Jaynes–Cummings–Hubbard model on the ABB chain at filling 1

Each site of the infinite ABB chain (the pattern A, B, B repeats) holds any number of photons a, and one two-level atom with lowering operator σ, so that n = a†a + σ†σ counts excitations. An A site (1/3 of all) has 2 AB bonds, and a B site has 1 AB bond and 1 BB bond.
H = −Σ_AB K_ij − 3 Σ_BB K_ij + Σ u_i, with K_ij = a_i†a_j + h.c. and u = 15σ†σ − 30(a†σ + σ†a), to which B sites add 2n.
Bound e, the lowest energy per site at mean density ⟨n⟩ = 1.

Bounds and percentage ranges are rounded outwards (lower ends down, upper ends up), and the tail's coefficients down. Gaps and other percentages come from the printed numbers.

Anderson's bound writes H as a sum of overlapping cluster Hamiltonians h, each at least its lowest level. A chemical potential handles the density: replacing u by v = u + 20n shifts e by 20. Each h conserves N = Σ n, so small N can be diagonalized (levels at or near the minimum are rounded down, to certified floors). For the tail of large N, h is bounded by a sum of one-site floors, since ±K_ij ≤ n_i + n_j, and a tangent to the lower polariton, 15/2 − √(225/4 + 900n), gives u ≥ −1444/91 − (900/91)n before the shift on B.
An AB bond, from A to B, has h = −K₁₂ + ½v₁ + ¼v₂. For N = 0…4 the lowest levels are 0, −1.9663, −2.49095, −0.8516, 1.3994. For whole n the floor is (369/91)n − 722/91 ≥ 2n − 722/91 on A and (369/182)n − 361/91 ≥ 2n − 361/91 on B, so h ≥ 2N − 1083/91, which is at least −1.9011 from N = 5 on.
A BB bond has h = −3K₁₂ + ¾(v₁ + v₂). For N = 0…3 the lowest levels are 0, −2.9762, −3.88411, −0.378. For whole n the floor is 6.0824n − 1083/91 ≥ 5n − 1083/91 on each end, so h ≥ 5N − 2166/91, which is at least −3.8022 from N = 4 on.
So e ≥ −20 + 2/3 × (−2.49095) + 1/3 × (−3.88411) ≥ −22.9554.

For the star of bonds around an A site, let h be 0.28u + 5.06n at the centre, plus the mean of 0.06u + 1.36n − 0.42K over its 2 AB neighbours. For N = 0…5 the lowest levels are 0, −1.5264, −1.55842, −1.5363, −1.3023, −1.0117, and none is below −0.6781 from there to N = 17. For whole n the floor is (608/325)n − 4.4431 ≥ 0.225n − 4.4431 on the centre and 0.23329n − 0.47605 ≥ 0.225n − 0.47605 on each of 2 tips, so h ≥ 0.225N − 5.3952, which is at least −1.3452 from N = 18 on.
For the star of bonds around a B site, let h be 0.77u + 13.56n at the centre, plus 0.36u + 6.68n − 0.79K for its AB neighbour, plus 0.2u + 4.18n − 1.5K for its BB neighbour. For N = 0…6 the lowest levels are 0, −3.3899, −5.2192, −5.7602, −4.7785, −3.3113, −1.5149, and none is below 0.5313 from there to N = 14. For whole n the floor is 5.1946n − 12.219 ≥ 1.05n − 12.219 on the centre, 2.3295n − 5.7126 ≥ 1.05n − 5.7126 on one tip and 1.1019n − 3.1737 ≥ 1.05n − 3.1737 on one tip, so h ≥ 1.05N − 21.1053, which is at least −5.3553 from N = 15 on.
The stars add up to H with u replaced by u + 18.42n, so e ≥ −18.42 + 1/3 × (−1.55842) + 2/3 × (−5.7602) ≥ −22.7797.

Trial states bound e from above. The best Gutzwiller product of one-site states that was found has probabilities P(0), P(1), … ≈ 0.020, 0.929, 0.050, 0.001, <0.001, … with |⟨a⟩| = 0.39 and |⟨σ⟩| = 0.20 on A, and 0.096, 0.827, 0.075, 0.002, <0.001, … with |⟨a⟩| = 0.56 and |⟨σ⟩| = 0.30 on B. From its unrounded amplitudes, on-site energy −21.307966 and hopping −0.910825 give e ≤ −22.2187. Products of clusters of 2 and 1 sites, holding all the BB bonds, give −22.5563. A pair gas starts from n = 1 everywhere, each site in its lowest state, with energy −22.09. Exciting a bond to the normalized first-order correction to its two sites costs Δ = 10.61 and 11.31, with matrix element τ = 1.377 and 4.196 on AB and BB bonds. Let ψ be the square root of a distribution that excites disjoint bonds with weight y² each, y = 0.11 and 0.32. As ψ ≥ 0 and no off-diagonal element of H is positive, other hops can be dropped, and a bond that is excited with probability w adds at most w(Δ − 2τ/y). The monomer–dimer recursion gives w ≥ 0.01075 and 0.09090. With 2/3 and 1/3 bonds per site that adds at most −0.5553, so e ≤ −22.6453. Matrix-product states of bond dimension 2, 4, 8 and 12 give −22.4584, −22.6880, −22.6880 and −22.6881.

In the table, a cluster's bonds first have equal weights within a class, each with its share of its ends. Then each u, n and bond gets its own weight. The chemical potential is optimized for every entry. Sectors up to the listed N (lower for a row's smaller clusters) are certified one by one, on symmetric states, which hold the lowest level by Perron–Frobenius. An asterisk means that the tail's floor is reached, so a higher N could do better. Gaps from the reweighted bounds to −22.6881 are relative to T = 1.13, the size of the hopping energy in the matrix-product state.
clusters | sites | N ≤ | states in the largest sector | e ≥ (equal) | e ≥ (reweighted) | gap | seconds
bonds | 2, 2 | 18 | 72 | −22.9554 | −22.9390 | 22% | 0.2
stars | 3, 3 | 16 | 1026 | −22.8123 | −22.7725* | 7.5% | 2
pairs of adjacent bonds of one class + BB bonds | 3, 2 | 16 | 529 | −22.8661 | −22.8421* | 14% | 0.8
4 consecutive sites | 4, 4 | 21 | 24808 | −22.7555* | −22.7269* | 3.4% | 14
5 consecutive sites | 5, 5 | 16 | 89090 | −24.1563* | −22.7093* | 1.9% | 52

For the 5 consecutive sites, leaving the weights of n, of u or of the bonds unoptimized gives −22.7328, −22.7340 or −22.7334. With all weights free, also making equivalent sites agree on every P(n) up to n = 4 gives −22.6967. Thus −22.6967 ≤ e ≤ −22.6881, and the Gutzwiller bound is too high by 41% to 43% of T.

With the hopping scaled by s, using reweighted stars:
s | e ≥ | Gutzwiller e ≤
1/4 | −22.1320 (limited by the tail) | −22.0899
1/2 | −22.2608 (limited by the tail) | −22.0899
3/4 | −22.4754 (limited by the tail) | −22.0899
5/4 | −23.1285 (limited by the tail) | −22.5108
3/2 | −23.5442 (limited by the tail) | −22.8960
2 | −24.5031 (limited by the tail) | −23.8373
As e is concave in s, the true hopping energy at s = 1 is at least (−23.5442 + 22.6881)/0.5 = −1.7122 and at most (−22.6881 + 22.2608)/0.5 = −0.8546.